Bounds on ground-state correlations in the spinless t–V model on a chain with hexagons and four sites per cell at n = 1/4

Spinless fermions move on an infinite one-dimensional lattice with sites A, B, C and D in each cell. Each cell's bonds, with the far end's cell offset in brackets, are of five types:
  α: A–B
  β: B–D
  γ: C–D
  δ: A–A(1)
  ζ: D–D(1)
Coordination numbers are 3 for A, 2 for B, 1 for C, and 4 for D.

  H = Σ_bonds [−t T_ij + V n_i n_j],

with T_ij = c†_i c_j + h.c. and n_i = c†_i c_i. Here t = 1 and V = −0.5. There are n = 1/4 fermions per site, or 1 per cell, and e is the ground-state energy per site. What can be proved about ⟨n(A0) n(B0)⟩ and ⟨T(D0,D1)⟩ and about other local means, in any ground state averaged over the translations and point symmetries of H? Sites are named by position, so B1 is site B of cell 1.

Bounds and proved ranges are rounded outwards (lower ends down, upper ends up). Percentages and ratios come from the printed numbers.

The state's expectation values (moments) have the given density, and obey four more kinds of constraint. Minimizing and maximizing a mean over all symmetric moments that do so is a semidefinite program, whose dual certifies the range.

Positivity: ⟨O†O⟩ ≥ 0 for every O on one bond, and for all linear combinations of the following. Operators are taken from windows: those of radius 0 to 3, counted in bonds, around the sites B0 D0 hold 2, 6, 14 and 22 sites. The largest supplies c_i. That of radius 2 supplies n_i; c†_i c_j; c_i c_j; ñ_i c_j. Here a pair i, j is a bond; ñ_i = n_i − ½. Adjoints are included. Positivity is also imposed for all O on the sites A0 B0 C0 D0 A1 D1. These involve 845 moments and give e ≥ −0.5530.

Energy: a ground state lies below every trial state. Uncorrelated sites, filled at random, have energy −5/128. A Hartree–Fock state with about equal densities on equivalent sites gives e ≤ −0.5407. Matrix-product states of bond dimension 16, 40 and 100 give e ≤ −0.5392, −0.5418 and −0.5423. So the moments' energy is held below −0.5423.

Stationarity: ⟨[H, O]⟩ = 0 for every number-conserving O. A search among O of low degree gave 30 independent equations with no new moments, raising the bound to −0.5526. Of four simple examples, the three most violated without stationarity follow.
O = c†_i c_j − h.c., with i = D0, j = B0, gives after merging equivalent terms
  −2⟨n(B0)⟩ + 2⟨n(D0)⟩ + ⟨T(A0,D0)⟩ − ⟨T(B0,C0)⟩ − 2⟨T(B0,D1)⟩ + 0.5⟨n(A0) T(B0,D0)⟩ − 0.5⟨n(C0) T(B0,D0)⟩ − ⟨n(D1) T(B0,D0)⟩ = 0.
From the best trial state's unrounded means these terms are about −0.3759, 0.7901, 0.0841, −0.1697, −0.2653, 0.0621, −0.0007 and −0.1249, with sum −0.0002. Without stationarity, the moments found at the lowest and highest ⟨n(A0) n(B0)⟩ make it 0.18 and −0.28.
O = c†_i c_j − h.c., with i = D0, j = C0, gives after merging equivalent terms
  −2⟨n(C0)⟩ + 2⟨n(D0)⟩ − ⟨T(B0,C0)⟩ − 2⟨T(C0,D1)⟩ − 0.5⟨n(B0) T(C0,D0)⟩ − ⟨n(D1) T(C0,D0)⟩ = 0.
From the best trial state's unrounded means these terms are about −0.157, 0.790, −0.170, −0.348, −0.017 and −0.098, which cancel to three decimals. Without stationarity, the moments found at the lowest and highest ⟨n(A0) n(B0)⟩ make it −0.03 and −0.02.
O = c†_i c_j − h.c., with i = B0, j = A0, gives after merging equivalent terms
  −2⟨n(A0)⟩ + 2⟨n(B0)⟩ − ⟨T(A0,D0)⟩ + 2⟨T(B0,A1)⟩ − 0.5⟨n(D0) T(A0,B0)⟩ + ⟨n(A1) T(A0,B0)⟩ = 0.
From the best trial state's unrounded means these terms are about −0.68, 0.38, −0.08, 0.37, −0.07 and 0.08, which cancel to two decimals.

Stability: the state is a ground state of H − μN for some chemical potential μ, so ⟨O†[H − μN, O]⟩ ≥ 0. This is imposed for linear combinations of one-site operators from the window of radius 2. Since μ is unknown, they have to conserve N. For Hermitian O it is the sum rule ⟨[O, [H, O]]⟩ ≥ 0:
  O = n(A0) gives ⟨T(A0,B0)⟩ + 2⟨T(A0,A1)⟩ ≥ 0.

The table has the proved ranges as constraints are added, and then as some are weakened again.
constraints | ⟨n(A0) n(B0)⟩ | ⟨T(D0,D1)⟩ | seconds
single bonds and energy | 0.000 to 0.362 | −0.231 to 1.000 | 0.1
positivity and energy | 0.004 to 0.103 | 0.342 to 0.565 | 5
+ stationarity | 0.011 to 0.073 | 0.385 to 0.511 | 5
+ stability | 0.011 to 0.073 | 0.385 to 0.511 | 4
no energy ceiling | 0.000 to 0.359 | −0.058 to 0.626 | 4
no energy ceiling and no stability | 0.000 to 0.360 | −0.618 to 0.626 | 4
For ⟨n(A0) n(B0)⟩, stationarity narrows the range by 37%. With no ceiling it is 5.8 times as wide. For ⟨T(D0,D1)⟩, stationarity narrows the range by 43%. With no ceiling it is 5.4 times as wide, and there stability cuts 45% of the range.

With all constraints, the proved ranges are these, beside uncertified values.
mean | bonds apart | proved range | best trial state | mean field
⟨n(D0)⟩ | 0 | 0.354 to 0.433 | 0.395 | 0.397
⟨n(B0)⟩ | 0 | 0.141 to 0.234 | 0.188 | 0.185
⟨n(A0)⟩ | 0 | 0.275 to 0.406 | 0.338 | 0.339
⟨n(C0)⟩ | 0 | 0.061 to 0.107 | 0.079 | 0.079
⟨T(D0,D1)⟩ | 1 | 0.385 to 0.511 | 0.462 | 0.466
⟨T(A0,A1)⟩ | 1 | 0.390 to 0.557 | 0.484 | 0.489
⟨T(B0,D0)⟩ | 1 | 0.286 to 0.485 | 0.387 | 0.386
⟨T(A0,B0)⟩ | 1 | 0.299 to 0.430 | 0.367 | 0.365
⟨T(C0,D0)⟩ | 1 | 0.288 to 0.387 | 0.342 | 0.345
⟨T(C0,D1)⟩ | 2 | 0.117 to 0.213 | 0.174 | 0.175
⟨n(A0) n(B0)⟩ | 1 | 0.011 to 0.073 | 0.035 | 0.029
⟨n(D0) n(D1)⟩ | 1 | 0.048 to 0.175 | 0.110 | 0.103
⟨n(B0) n(D0)⟩ | 1 | 0.016 to 0.077 | 0.042 | 0.036
⟨n(A0) n(A1)⟩ | 1 | 0.011 to 0.124 | 0.063 | 0.055
⟨n(C0) n(D0)⟩ | 1 | 0.000 to 0.025 | 0.002 | 0.002
⟨n(D0) n(D2)⟩ | 2 | 0.058 to 0.259 | 0.152 | 0.157

The ranges prove, for instance, ⟨n(D0)⟩ > ⟨n(B0)⟩, ⟨n(D0)⟩ > ⟨n(C0)⟩, ⟨n(B0)⟩ > ⟨n(C0)⟩ and ⟨n(A0)⟩ > ⟨n(B0)⟩. They exclude none of the mean-field values. The energy itself is known to 2.0% of the 0.5032 gained over the uncorrelated sites: −0.5526 ≤ e ≤ −0.5423.